Li₃H⁹⁺ as a butterfly: a lower bound from the local energy, built term by term

An electron moves around these fixed nuclei, with positions (x, y, z) in bohr:
  1: charge 1 at (0, 0.395, −0.178)
  2: charge 3 at (0, −0.205, −0.178)
  3: charge 3 at (0.45, 0.095, 0.092)
  4: charge 3 at (−0.45, 0.095, 0.092)
E is the ground-state energy. In atomic units, without the constant repulsion between the nuclei, H = −∇²/2 + V, where V is the sum over the nuclei of −(charge)/(distance from the nucleus). Write Δ for ∇².
A variational calculation with many Gaussians gives E ≈ −17.134 (computed). The task is to prove a lower bound without a basis set.

Terms that are alike share a coefficient, and are written as sums:
  Σ is over all the nuclei
  Σ_A is over nucleus 1
  Σ_B is over nucleus 2
  Σ_C is over nuclei 3 and 4
  Σ_K is over the pair (1, 2), 0.60 apart
  Σ_L is over the pairs (1, 3) and (1, 4), 0.60 apart
  Σ_M is over the pairs (2, 3) and (2, 4), 0.60 apart
Inside a sum, a is the electron's distance from the first nucleus and b from the second. So |∇a| = 1 and Δa = 2/a, and c = ∇a·∇b is the cosine of the angle between the directions to the two nuclei. Also r² = x² + y² + z².

The local energy of φ = exp(−S) is
  W = Hφ/φ = V + ΔS/2 − |∇S|²/2.
For any state ψ, integration by parts gives ⟨ψ|H − W|ψ⟩ = ∫|∇ψ − ψ∇φ/φ|²/2 ≥ 0, so E ≥ inf W (Barta's inequality). Here S must be finite inside the region. It may have cusps, but no kink across a surface, which would add a delta function to W. W is concave in the coefficients of S, so optimizing them is a convex problem with one constraint for each configuration, and only a few constraints are active. Adding a multiple of f to S changes W at the rate Δf/2 − ∇S·∇f. It can raise the best bound by at most its coefficient times the sum of these rates, weighted by the active constraints' Lagrange multipliers. Limits are for ε → 0⁺. Where W diverges, the constraint is that its leading coefficient is not negative, and the rates are those of that coefficient. The rates use the printed coefficients. Multipliers and optimized values are only computed. The multipliers add up to 1, apart from those where W diverges, and negligible ones are left out. “Proved” means that W ≥ the bound was verified for all configurations by interval arithmetic on boxes, with 1/r as a coordinate far away, and with each pole bounded through its coefficient. Proved bounds are rounded down, and the gaps and their percentages come from the bounds and E as printed.

Start with S = α Σ_A(a) + β Σ_B(a) + γ Σ_C(a), a product of orbitals on all the nuclei. W's poles at the nuclei must not be negative, so α ≥ 1, β ≥ 3 and γ ≥ 3. But far away all the ∇a are parallel, so |∇S|² tends to at least 100, and the best bound is only −50. S needs each cusp only near its own nucleus.

Each new term comes from a scan of simple ones, with additive constants sized from the variational calculation. Every candidate in turn is added, with all the coefficients roughly optimized, and one is picked by how close its bound comes to the computed E, with a penalty for a long formula. The other candidates shown are sampled afterwards, favouring those that gain, but leaving out any that beat it or nearly tie. Pairs of the candidates shown are tried too, though some may be skipped. A pair is kept only if it looks clearly better than those tried that include the term picked and have no tiny coefficient. The search also tries dropping a term that it added earlier, or changing any additive constant in it. These tries are reported only when they are adopted.

Round 1. About 320 candidates are tried for a term δf, including these:
  f = ln(0.2 Σ_A(exp(−3a)) + Σ_B(exp(−3a)) + Σ_C(exp(−3a))).
  f = Σ_B(a²/(1 + a)), Δf = Σ_B(6/(1 + a) − 6a/(1 + a)² + 2a²/(1 + a)³).
  f = ln(0.5 + r²), Δf = 6/(0.5 + r²) − 4r²/(0.5 + r²)².
  f = ln(30 Σ_A(exp(−3a)) + Σ_B(exp(−3a)) + Σ_C(exp(−3a))).
  f = x²y²/(0.1 + r²)³, Δf = 2x²/(0.1 + r²)³ + 2y²/(0.1 + r²)³ − 66x²y²/(0.1 + r²)⁴ + 48r²x²y²/(0.1 + r²)⁵.
  f = Σ_B(a²/(0.3 + a)), Δf = Σ_B(6/(0.3 + a) − 6a/(0.3 + a)² + 2a²/(0.3 + a)³).
With all the coefficients optimized again:
  f | best δ | bound
  ln(0.2 Σ_A(exp(−3a)) + Σ_B(exp(−3a)) + Σ_C(exp(−3a))) | −1.1 | −17.8
  Σ_B(a²/(1 + a)) | −2.0 | −36.8
  ln(0.5 + r²) | no gain (meaning under about 1% of what is left to gain)
  ln(30 Σ_A(exp(−3a)) + Σ_B(exp(−3a)) + Σ_C(exp(−3a))) | −6.8 | −23.8
  x²y²/(0.1 + r²)³ | no gain
  Σ_B(a²/(0.3 + a)) | −1.9 | −37.8
Keep ln(0.2 Σ_A(exp(−3a)) + Σ_B(exp(−3a)) + Σ_C(exp(−3a))), so that S = α Σ_A(a) + β Σ_B(a) + γ Σ_C(a) + δ ln(0.2 Σ_A(exp(−3a)) + Σ_B(exp(−3a)) + Σ_C(exp(−3a))).
With δ = −1.124, γ = 0.39, β = 0.69 and α = 0.18, E ≥ −17.77 is proved, which leaves a gap of 0.64 to the computed E.
At the optimum, the active constraints are:
  (1) (0, −0.23, 0.14), 0.32 from nucleus 2: multiplier 0.41
  (2) (0.01, 0.12, −0.32), 0.31 from nucleus 1: multiplier 0.35
  (3) (0, −0.37, −0.23), 0.17 from nucleus 2: multiplier 0.12
  (4) (0.543, 0.115, 0.123), 0.10 from nucleus 3: multiplier 0.12

Round 2. About 300 candidates are tried for a term ηf, including these:
  f = ln(Σ_A(exp(−6a)) + 30 Σ_B(exp(−6a)) + Σ_C(exp(−6a))).
  f = Σ_B(√(0.5 + a²)), Δf = Σ_B(3/√(0.5 + a²) − a²/((0.5 + a²)√(0.5 + a²))).
  f = z/√(0.05 + r²), Δf = 3r²z/((0.05 + r²)²√(0.05 + r²)) − 5z/((0.05 + r²)√(0.05 + r²)).
  f = √(0.5 + r²), Δf = 3/√(0.5 + r²) − r²/((0.5 + r²)√(0.5 + r²)).
  f = Σ_M(ab/(a + b)), Δf = Σ_M(2a/(b(a + b)) + 2b/(a(a + b)) + 2c/(a + b) − 2a(2 + c)/(a + b)² − 2b(2 + c)/(a + b)² + 4ab(1 + c)/(a + b)³).
  f = Σ_K(ln(a + b)), Δf = Σ_K(2/(a(a + b)) + 2/(b(a + b)) − 2(1 + c)/(a + b)²).
  f = Σ_K(1/(a + b)), Δf = Σ_K(−2/(a(a + b)²) − 2/(b(a + b)²) + 4(1 + c)/(a + b)³).
With all the coefficients optimized again:
  f | rates at (1), (2), (3), (4) | weighted sum | best η | bound
  ln(Σ_A(exp(−6a)) + 30 Σ_B(exp(−6a)) + Σ_C(exp(−6a))) | −1.4, 0.54, −7.1, −7.0 | −2.1 | −0.049 | −17.72
  Σ_B(√(0.5 + a²)) | 0.67, 0.60, 0.93, −2.0 | 0.36 | 0.30 | −17.68
  z/√(0.05 + r²) | −10.3, 8.36, 2.17, −1.73 | −1.2 | −0.0088 | −17.75
  √(0.5 + r²) | 0.85, 0.45, −0.73, −1.6 | 0.23 | 1.5 | −17.53
  Σ_M(ab/(a + b)) | −0.69, −0.70, 0.38, 1.4 | −0.31 | −0.10 | −17.73
  Σ_K(ln(a + b)) | −2.5, 4.8, −4.2, −4.9 | −0.44 | no gain
  Σ_K(1/(a + b)) | 3.9, −5.9, 6.9, 4.2 | 0.87 | no gain
Keep √(0.5 + r²), so that S = α Σ_A(a) + β Σ_B(a) + γ Σ_C(a) + δ ln(0.2 Σ_A(exp(−3a)) + Σ_B(exp(−3a)) + Σ_C(exp(−3a))) + η√(0.5 + r²).
With η = 1.5, δ = −1.3, γ = −0.08, β = 0.19 and α = 0.13, E ≥ −17.55 is proved, which leaves a gap of 0.42.

Round 3. About 300 candidates are tried for a term ζf, including these:
  f = 1/Σ(1/(1 + a)), for which, with m for the sum, ∇m = Σ((−1/(1 + a)²)∇a), Δm = Σ(2/(1 + a)³ − 2/(a(1 + a)²)) and Δf = 2|∇m|²/m³ − Δm/m².
  f = Σ_M(1/(0.5 + ab)), Δf = Σ_M(−2a/(b(0.5 + ab)²) − 2b/(a(0.5 + ab)²) − 2c/(0.5 + ab)² + 2a²/(0.5 + ab)³ + 2b²/(0.5 + ab)³ + 4abc/(0.5 + ab)³).
  f = ln(Σ_A(exp(−6a)) + 30 Σ_B(exp(−6a)) + Σ_C(exp(−6a))).
  f = Σ_B(a²/(1 + a)).
  f = x²y²/(0.1 + r²)², Δf = 2x²/(0.1 + r²)² + 2y²/(0.1 + r²)² − 44x²y²/(0.1 + r²)³ + 24r²x²y²/(0.1 + r²)⁴.
  f = ln(0.1 Σ_A(exp(−6a)) + Σ_B(exp(−6a)) + Σ_C(exp(−6a))).
  f = Σ_K(1/(a² + b²)), Δf = Σ_K(−12/(a² + b²)² + 8a²/(a² + b²)³ + 8b²/(a² + b²)³ + 16abc/(a² + b²)³).
With all the coefficients optimized again:
  f | best ζ | bound
  1/Σ(1/(1 + a)) | no gain
  Σ_M(1/(0.5 + ab)) | 0.032 | −17.52
  ln(Σ_A(exp(−6a)) + 30 Σ_B(exp(−6a)) + Σ_C(exp(−6a))) | −0.063 | −17.44
  Σ_B(a²/(1 + a)) | 0.16 | −17.50
  x²y²/(0.1 + r²)² | no gain
  ln(0.1 Σ_A(exp(−6a)) + Σ_B(exp(−6a)) + Σ_C(exp(−6a))) | 0.056 | −17.46
  Σ_K(1/(a² + b²)) | no gain
Keep ln(Σ_A(exp(−6a)) + 30 Σ_B(exp(−6a)) + Σ_C(exp(−6a))), so that S = α Σ_A(a) + β Σ_B(a) + γ Σ_C(a) + δ ln(0.2 Σ_A(exp(−3a)) + Σ_B(exp(−3a)) + Σ_C(exp(−3a))) + η√(0.5 + r²) + ζ ln(Σ_A(exp(−6a)) + 30 Σ_B(exp(−6a)) + Σ_C(exp(−6a))).
With ζ = −0.06, η = 1.6, δ = −1.22, γ = −0.08, β = −0.05 and α = 0.14, E ≥ −17.45 is proved, which leaves a gap of 0.32.
At the optimum, the active constraints are:
  (1) (0.295, −0.165, −0.192), 0.30 from nucleus 2: multiplier 0.488
  (2) (0, 0.17, 0), 0.29 from nucleus 1: multiplier 0.21
  (3) (0.56, 0.03, 0.05), 0.13 from nucleus 3: multiplier 0.18
  (4) (0.18, 0.32, −0.58), 0.45 from nucleus 1: multiplier 0.12
  (5) (0, −0.23, −0.19), 0.028 from nucleus 2: multiplier 0.002

Round 4. About 280 candidates are tried for a term κf, including these:
  f = Σ_C(ln(1 + a)), Δf = Σ_C(2/(a(1 + a)) − 1/(1 + a)²).
  f = y/√(0.05 + r²), Δf = 3r²y/((0.05 + r²)²√(0.05 + r²)) − 5y/((0.05 + r²)√(0.05 + r²)).
  f = ln(Σ(1/(0.5 + a²))), for which, with m for the sum, ∇m = Σ((−2a/(0.5 + a²)²)∇a), Δm = Σ(8a²/(0.5 + a²)³ − 6/(0.5 + a²)²) and Δf = Δm/m − |∇m|²/m².
  f = ln(Σ_A(exp(−6a)) + Σ_B(exp(−6a)) + 2 Σ_C(exp(−6a))).
  f = ln(0.1 Σ_A(exp(−6a)) + Σ_B(exp(−6a)) + Σ_C(exp(−6a))).
  f = Σ_B(ln(0.05 + a²)), Δf = Σ_B(6/(0.05 + a²) − 4a²/(0.05 + a²)²).
  f = y²/√(0.5 + r²), Δf = −7y²/((0.5 + r²)√(0.5 + r²)) + 3r²y²/((0.5 + r²)²√(0.5 + r²)) + 2/√(0.5 + r²).
With all the coefficients optimized again:
  f | rates at (1), (2), (3), (4), (5) | weighted sum | best κ | bound
  Σ_C(ln(1 + a)) | −0.28, 2.3, 0.66, −3.1, −2.0 | 0.089 | 0.15 | −17.43
  y/√(0.05 + r²) | 2.8, −19, 2.1, −1.2, 11 | −2.4 | −0.0086 | −17.43
  ln(Σ(1/(0.5 + a²))) | −0.41, −2.8, 0.66, 3.0, −0.35 | −0.31 | −0.10 | −17.42
  ln(Σ_A(exp(−6a)) + Σ_B(exp(−6a)) + 2 Σ_C(exp(−6a))) | 6.2, 1.5, −17, 15, −160 | 1.8 | 0.029 | −17.40
  ln(0.1 Σ_A(exp(−6a)) + Σ_B(exp(−6a)) + Σ_C(exp(−6a))) | 5.0, 5.2, −17, 19, −180 | 2.4 | 0.068 | −17.35
  Σ_B(ln(0.05 + a²)) | 1.5, 0.13, −6.0, −8.6, 54 | −1.2 | −0.014 | −17.43
  y²/√(0.5 + r²) | 0.67, 0.38, 1.2, −0.30, −1.2 | 0.58 | 0.032 | −17.43
Keep ln(0.1 Σ_A(exp(−6a)) + Σ_B(exp(−6a)) + Σ_C(exp(−6a))), so that S = α Σ_A(a) + β Σ_B(a) + γ Σ_C(a) + δ ln(0.2 Σ_A(exp(−3a)) + Σ_B(exp(−3a)) + Σ_C(exp(−3a))) + η√(0.5 + r²) + ζ ln(Σ_A(exp(−6a)) + 30 Σ_B(exp(−6a)) + Σ_C(exp(−6a))) + κ ln(0.1 Σ_A(exp(−6a)) + Σ_B(exp(−6a)) + Σ_C(exp(−6a))).
With κ = 0.07, ζ = −0.05, η = 1.5, δ = −1.45, γ = −0.17, β = −0.006 and α = 0.13, E ≥ −17.36 is proved, which leaves a gap of 0.23.
At the optimum, the active constraints are:
  (1) (0, 0, −0.04), 0.25 from nucleus 2: multiplier 0.34
  (2) (0.571, 0.016, 0.017), 0.16 from nucleus 3: multiplier 0.32
  (3) (0, 0.06, −0.6), 0.50 from nucleus 2: multiplier 0.23
  (4) (0.22, −0.26, −0.26), 0.24 from nucleus 2: multiplier 0.08
  (5) (0, 0.47, −0.62), 0.45 from nucleus 1: multiplier 0.03

Round 5. About 280 candidates are tried for a term νf, including these:
  f = Σ_A(1/(0.05 + a²)), Δf = Σ_A(8a²/(0.05 + a²)³ − 6/(0.05 + a²)²).
  f = ln(Σ_A(exp(−6a)) + Σ_B(exp(−6a)) + 5 Σ_C(exp(−6a))).
  f = y/(0.5 + r²), Δf = 8r²y/(0.5 + r²)³ − 10y/(0.5 + r²)².
  f = Σ_M((a − b)²/(a + b)²), Δf = Σ_M(4(a − b)/(a(a + b)²) − 4(a − b)/(b(a + b)²) + 4(1 − c)/(a + b)² − 4(a − b)²/(a(a + b)³) − 4(a − b)²/(b(a + b)³) + 12(1 + c)(a − b)²/(a + b)⁴).
  f = ln(Σ_A(exp(−3a)) + 0.03 Σ_B(exp(−3a)) + Σ_C(exp(−3a))).
  f = Σ_L(b/(0.3 + a)), Δf = Σ_L(2/(b(0.3 + a)) − 2b/(a(0.3 + a)²) − 2c/(0.3 + a)² + 2b/(0.3 + a)³).
One more from the sample is left out, because its weighted sum of rates is unreliable.
With all the coefficients optimized again:
  f | rates at (1), (2), (3), (4), (5) | weighted sum | best ν | bound
  Σ_A(1/(0.05 + a²)) | −10, 19, 30, 17, 64 | 13 | 0.0016 | −17.336
  ln(Σ_A(exp(−6a)) + Σ_B(exp(−6a)) + 5 Σ_C(exp(−6a))) | 2.2, −12, 17, 7.7, 17 | 1.9 | 0.027 | −17.311
  y/(0.5 + r²) | −2.1, 1.4, −0.90, 3.2, −0.74 | −0.24 | −0.026 | −17.343
  Σ_M((a − b)²/(a + b)²) | 8.2, 0.68, 2.1, 5.4, 0.44 | 3.9 | 0.0074 | −17.322
  ln(Σ_A(exp(−3a)) + 0.03 Σ_B(exp(−3a)) + Σ_C(exp(−3a))) | −4.7, −3.0, 5.9, 4.0, 7.5 | −0.66 | −0.025 | −17.336
  Σ_L(b/(0.3 + a)) | 3.4, 1.1, −2.5, −0.055, 0.063 | 0.93 | 0.028 | −17.323
Keep ln(Σ_A(exp(−6a)) + Σ_B(exp(−6a)) + 5 Σ_C(exp(−6a))), so that S = α Σ_A(a) + β Σ_B(a) + γ Σ_C(a) + δ ln(0.2 Σ_A(exp(−3a)) + Σ_B(exp(−3a)) + Σ_C(exp(−3a))) + η√(0.5 + r²) + ζ ln(Σ_A(exp(−6a)) + 30 Σ_B(exp(−6a)) + Σ_C(exp(−6a))) + κ ln(0.1 Σ_A(exp(−6a)) + Σ_B(exp(−6a)) + Σ_C(exp(−6a))) + ν ln(Σ_A(exp(−6a)) + Σ_B(exp(−6a)) + 5 Σ_C(exp(−6a))).
With ν = 0.027, κ = 0.07, ζ = −0.027, η = 1.3, δ = −1.524, γ = −0.12, β = 0.073 and α = 0.13, E ≥ −17.316 is proved, which leaves a gap of 0.18.
At the optimum, the active constraints are:
  (1) (0, −0.03, −0.01), 0.24 from nucleus 2: multiplier 0.31
  (2) (0, 0.41, −0.48), 0.30 from nucleus 1: multiplier 0.31
  (3) (0.5, −0.03, −0.07), 0.21 from nucleus 3: multiplier 0.16
  (4) (0.56, 0.04, 0.06), 0.13 from nucleus 3: multiplier 0.12
  (5) (0.17, −0.32, −0.2), 0.21 from nucleus 2: multiplier 0.1

Round 6. About 270 candidates are tried for a term τf, including these:
  f = z/√(0.5 + r²), Δf = 3r²z/((0.5 + r²)²√(0.5 + r²)) − 5z/((0.5 + r²)√(0.5 + r²)).
  f = ln(Σ(1/(0.3 + a²))), for which, with m for the sum, ∇m = Σ((−2a/(0.3 + a²)²)∇a), Δm = Σ(8a²/(0.3 + a²)³ − 6/(0.3 + a²)²) and Δf = Δm/m − |∇m|²/m².
  f = ln(Σ(1/(0.5 + a²))).
  f = Σ_A(ln(0.3 + a)), Δf = Σ_A(2/(a(0.3 + a)) − 1/(0.3 + a)²).
With all the coefficients optimized again:
  f | rates at (1), (2), (3), (4), (5) | weighted sum | best τ | bound
  z/√(0.5 + r²) | −1.6, 3.1, 2.0, 0.31, 1.6 | 0.98 | 0.045 | −17.285
  ln(Σ(1/(0.3 + a²))) | −3.7, 2.5, −0.46, −0.24, 0.44 | −0.43 | −0.055 | −17.294
  ln(Σ(1/(0.5 + a²))) | −3.1, 2.0, −0.11, 0.68, 0.60 | −0.22 | −0.13 | −17.291
  Σ_A(ln(0.3 + a)) | 2.3, −1.8, −1.8, −2.9, −2.6 | −0.74 | −0.065 | −17.281
Keep Σ_A(ln(0.3 + a)), so that S = α Σ_A(a) + β Σ_B(a) + γ Σ_C(a) + δ ln(0.2 Σ_A(exp(−3a)) + Σ_B(exp(−3a)) + Σ_C(exp(−3a))) + η√(0.5 + r²) + ζ ln(Σ_A(exp(−6a)) + 30 Σ_B(exp(−6a)) + Σ_C(exp(−6a))) + κ ln(0.1 Σ_A(exp(−6a)) + Σ_B(exp(−6a)) + Σ_C(exp(−6a))) + ν ln(Σ_A(exp(−6a)) + Σ_B(exp(−6a)) + 5 Σ_C(exp(−6a))) + τ Σ_A(ln(0.3 + a)).
With τ = −0.06, ν = 0.03, κ = 0.07, ζ = −0.02, η = 1.5, δ = −1.568, γ = −0.195, β = 0.03 and α = 0.201, E ≥ −17.288 is proved, which leaves a gap of 0.15.

In all, S = 0.201 Σ_A(a) + 0.03 Σ_B(a) − 0.195 Σ_C(a) − 1.568 ln(0.2 Σ_A(exp(−3a)) + Σ_B(exp(−3a)) + Σ_C(exp(−3a))) + 1.5√(0.5 + r²) − 0.02 ln(Σ_A(exp(−6a)) + 30 Σ_B(exp(−6a)) + Σ_C(exp(−6a))) + 0.07 ln(0.1 Σ_A(exp(−6a)) + Σ_B(exp(−6a)) + Σ_C(exp(−6a))) + 0.03 ln(Σ_A(exp(−6a)) + Σ_B(exp(−6a)) + 5 Σ_C(exp(−6a))) − 0.06 Σ_A(ln(0.3 + a))
gives E ≥ −17.288. The gap is 0.90% of the binding energy, −E.